Handy–Bessis bounds for the double well 0.25x⁶ + x⁴ − 5x²

A particle on the whole line has H = ½p² + V, with V = 0.25x⁶ + x⁴ − 5x² and ħ = m = 1. V has local minima of −4.42 at x ≈ ±1.25; a local maximum of 0 at x = 0. Bound the lowest level, E₀.

Bounds, including derived ones, are rounded outwards (lower ones down, upper ones up). Widths come from the printed numbers.

The lowest state has no node, so μₜ = ∫xᵗψ dx are the moments of a positive measure. For a test function h, (H − E)h = R with
  R = −0.5h″ + (0.25x⁶ + x⁴ − 5x² − E)h.
At E = E₀, ∫Rψ dx = 0. Taking h = xᵗ for even t gives
  0.25μₜ₊₆ + μₜ₊₄ − 5μₜ₊₂ − Eμₜ − 0.5t(t − 1)μₜ₋₂ = 0
With μ₀ = 1, in terms of E, μ₂ and μ₄,
  μ₆ = 4E + 20μ₂ − 4μ₄
  μ₈ = 4 − 16E − 80μ₂ + 4Eμ₂ + 36μ₄
  μ₁₀ = −16 + 144E + 744μ₂ − 16Eμ₂ − 224μ₄ + 4Eμ₄
  μ₁₂ = 144 − 896E + 16E² − 4576μ₂ + 224Eμ₂ + 1676μ₄ − 32Eμ₄
  μ₁₄ = −896 + 6928E − 128E² + 35424μ₂ − 1536Eμ₂ + 16E²μ₂ − 11632μ₄ + 352Eμ₄

Their Hankel matrix must be positive. For instance,
  μ₂μ₆ − μ₄² = 4Eμ₂ + 20μ₂² − 4μ₂μ₄ − μ₄² ≥ 0
  μ₄μ₈ − μ₆² = −16E² − 160Eμ₂ + 4μ₄ + 16Eμ₄ − 400μ₂² + 80μ₂μ₄ + 4Eμ₂μ₄ + 20μ₄² ≥ 0
Where that fails, some h has R > 0, which the integral above forbids at E₀. At E = −2.27,
  h = x¹² − 17x¹⁰ + 106x⁸ − 260x⁶ + 60x⁴ + 436x² + 208
  h″ = 132x¹⁰ − 1530x⁸ + 5936x⁶ − 7800x⁴ + 720x² + 872
  R = 0.25x¹⁸ − 3.25x¹⁶ + 4.5x¹⁴ + 128.27x¹² − 879.59x¹⁰ + 2474.62x⁸ − 3370.2x⁶ + 2064.2x⁴ − 410.28x² + 36.16
R is positive, with minimum 3.4 at x ≈ ±1.23. As h > 0 too, the local energy E + R/h exceeds E, and E₀ > −2.27 (Barta).
At E = −1.4,
  h = x¹⁰ − 8x⁸ + 140x⁴ − 280x² − 60
  h″ = 90x⁸ − 448x⁶ + 1680x² − 560
  R = 0.25x¹⁶ − x¹⁴ − 13x¹² + 76.4x¹⁰ + 13.8x⁸ − 771x⁶ + 1536x⁴ − 932x² + 196
R is positive, with minimum 16 at x ≈ ±1.60. Here h changes sign at x ≈ ±1.87. Kept only where h < 0, so that hR < 0, the test function is a trial state of energy below E, so E₀ < −1.4.
The table has the best bounds found as more moments are used, each with an exactly checked h. Diagonalization guides the search for E. The interval's width is relative to the first excitation energy, E₁ − E₀ ≈ 0.176.

moments up to | largest parity block | E₀ | width | seconds
x⁶ | 2 | ≥ −4.429 | — | 0.02
x⁸ | 3 | ≥ −4.429 | — | 0.02
x¹⁰ | 3 | ≥ −4.274 | — | 0.02
x¹² | 4 | [−2.837, 0.400] | 18 | 0.02
x¹⁴ | 4 | [−2.837, −1.334] | 8.5 | 0.03
x¹⁶ | 5 | [−2.828, −1.639] | 6.8 | 0.02
x²⁰ | 6 | [−2.233, −2.046] | 1.1 | 0.03
x²⁴ | 7 | [−2.149, −2.095] | 0.31 | 0.04
x²⁸ | 8 | [−2.149, −2.1372] | 0.067 | 0.07
x³² | 9 | [−2.1415, −2.14043] | 0.0061 | 0.09
x⁴⁰ | 11 | [−2.140901, −2.140858] | 2.4×10⁻⁴ | 0.1

Any positive factor may multiply both the measure and the test function, which changes the recursion. With moments up to x²⁴, and factors scaled to the diagonalized state's size:

factor | E₀ | width
exp(−0.1x²) | [−2.149, −2.117] | 0.18
exp(−0.2x²) | [−2.153, −2.128] | 0.14
exp(−0.6x²) | [−2.154, −2.1386] | 0.088
exp(−0.03x⁴) | [−2.1443, −2.128] | 0.093
exp(−0.07x⁴) | [−2.1425, −2.1392] | 0.019
exp(−0.2x⁴) | ≤ −2.135 | —

With the factor exp(−0.07x⁴),
  R = −0.5h″ + 0.28x³h′ + (0.2108x⁶ + x⁴ − 4.58x² − E)h
  0.2108μₜ₊₆ + μₜ₊₄ + 0.02(14t − 229)μₜ₊₂ − Eμₜ − 0.5t(t − 1)μₜ₋₂ = 0
At E = −2.16,
  h = x¹⁴ − 12x¹² + 20x¹⁰ + 282x⁸ − 1240x⁶ + 170x⁴ + 4113x² + 1944
  h′ = 14x¹³ − 144x¹¹ + 200x⁹ + 2256x⁷ − 7440x⁵ + 680x³ + 8226x
  h″ = 182x¹² − 1584x¹⁰ + 1800x⁸ + 15792x⁶ − 37200x⁴ + 2040x² + 8226
  R = 0.2108x²⁰ − 1.5296x¹⁸ − 8.444x¹⁶ + 96.2456x¹⁴ − 131.912x¹² − 1028.844x¹⁰ + 4342.1404x⁸ − 6639.8048x⁶ + 4376.94x⁴ − 1039.44x² + 86.04
R is positive, with minimum 6.4 at x ≈ ±0.429. Also h > 0, so E₀ > −2.16.
At E = −2.1385,
  h = x¹⁶ − 21x¹⁴ + 166.6x¹² − 530x¹⁰ − 53x⁸ + 3314x⁶ + 60x⁴ − 14717x² − 6873
  h′ = 16x¹⁵ − 294x¹³ + 1999.2x¹¹ − 5300x⁹ − 424x⁷ + 19884x⁵ + 240x³ − 29434x
  h″ = 240x¹⁴ − 3822x¹² + 21991.2x¹⁰ − 47700x⁸ − 2968x⁶ + 99420x⁴ + 720x² − 29434
  R = 0.2108x²² − 3.4268x²⁰ + 14.01928x¹⁸ + 70.8745x¹⁶ − 909.3329x¹⁴ + 3856.2653x¹² − 8678.337x¹⁰ + 11083.7159x⁸ − 7802.4394x⁶ + 2707.65x⁴ − 353.9645x² + 19.0895
R is positive, with minimum 2.5 at x ≈ ±0.943. Here h changes sign at x ≈ ±2.29, so E₀ < −2.1385.

moments up to | E₀ with this factor | width | seconds
x⁶ | ≥ −3.919 | — | 0.01
x⁸ | [−3.834, 0.228] | 23 | 0.02
x¹⁰ | [−3.834, −0.595] | 18 | 0.02
x¹² | [−2.599, −0.595] | 11 | 0.02
x¹⁴ | [−2.414, −1.560] | 4.9 | 0.02
x¹⁶ | [−2.414, −2.094] | 1.8 | 0.02
x²⁰ | [−2.156, −2.104] | 0.30 | 0.03
x²⁴ | [−2.1425, −2.1392] | 0.019 | 0.04
x²⁸ | [−2.1414, −2.140828] | 0.0033 | 0.04
x³² | [−2.140887, −2.140831] | 3.2×10⁻⁴ | 0.06
x⁴⁰ | [−2.14087431, −2.140873994] | 1.8×10⁻⁶ | 0.09

E₀ is concave in the coefficient of x⁶ in V, with slope ⟨x⁶⟩. The same method gives E₀ ≥ −2.16365857 at 0.244 and E₀ ≥ −2.11861197 at 0.256. The chords to E₀ ≤ −2.140873994 at 0.25 put ⟨x⁶⟩ in [3.710, 3.798], and diagonalization gives 3.753.

Perturbation theory about the oscillator 0.72x², whose lowest state is exp(−0.6x²), multiplies that state by 1 + h₁ + h₂ + …, with
  h₁ = (18331x² − 3650x⁴ − 400x⁶)/11520
  h₂ = (2996709665x² + 2206760549x⁴ − 823618700x⁶ + 73869300x⁸ + 30600000x¹⁰ + 1440000x¹²)/2388787200
Its partial sums, of the terms as rounded, compare with the best bounds on E₀ as follows.

order | energy term | sum | (sum − nearer bound)/(E₁ − E₀)
0 and 1 | ≈ −0.991 | −0.991 | 6.5
2 | ≈ −1.254 | −2.245 | −0.59
3 | ≈ 7.644 | 5.399 | 43

Let E* be the lowest level for odd states. With test functions x exp(−0.07x⁴) h,
  R = −0.5h″ + (0.28x³ − x⁻¹)h′ + (0.2108x⁶ + x⁴ − 4.3x² − E)h
  0.2108μₜ₊₆ + μₜ₊₄ + 0.02(14t − 215)μₜ₊₂ − Eμₜ − 0.5t(t + 1)μₜ₋₂ = 0
  μ₆ = (2500E + 10750μ₂ − 2500μ₄)/527
  μ₈ = (3952500 − 6250000E − 26875000μ₂ + 1317500Eμ₂ + 11177450μ₄)/277729
At E = −1.98,
  h = x¹² − 16x¹⁰ + 90x⁸ − 155x⁶ − 264x⁴ + 650x² + 1016
  h′ = 12x¹¹ − 160x⁹ + 720x⁷ − 930x⁵ − 1056x³ + 1300x
  h″ = 132x¹⁰ − 1440x⁸ + 5040x⁶ − 4650x⁴ − 3168x² + 1300
  R = 0.2108x¹⁸ − 2.3728x¹⁶ + 2.032x¹⁴ + 83.306x¹² − 505.7312x¹⁰ + 1337.32x⁸ − 1843.2072x⁶ + 1317.28x⁴ − 441.8x² + 61.68
R is positive, with minimum 1.7 at x ≈ ±1.64. Also h > 0, so E* > −1.98.
At E = −1.95,
  h = x¹⁴ − 30x¹² + 338x¹⁰ − 1684x⁸ + 2760x⁶ + 4620x⁴ − 11250x² − 17230
  h′ = 14x¹³ − 360x¹¹ + 3380x⁹ − 13472x⁷ + 16560x⁵ + 18480x³ − 22500x
  h″ = 182x¹² − 3960x¹⁰ + 30420x⁸ − 94304x⁶ + 82800x⁴ + 55440x² − 22500
  R = 0.2108x²⁰ − 5.324x¹⁸ + 40.8704x¹⁶ + 13.1628x¹⁴ − 1772.692x¹² + 10202.036x¹⁰ − 26856.5x⁸ + 36432.316x⁶ − 24106x⁴ + 5951.5x² + 151.5
R is positive, with minimum 4.1 at x ≈ ±1.47. Here h changes sign at x ≈ ±2.23, so E* < −1.95.
Moments up to x⁴⁰ put E* in [−1.96478552, −1.964785260], and E* − E₀ in [0.176088474, 0.176089050].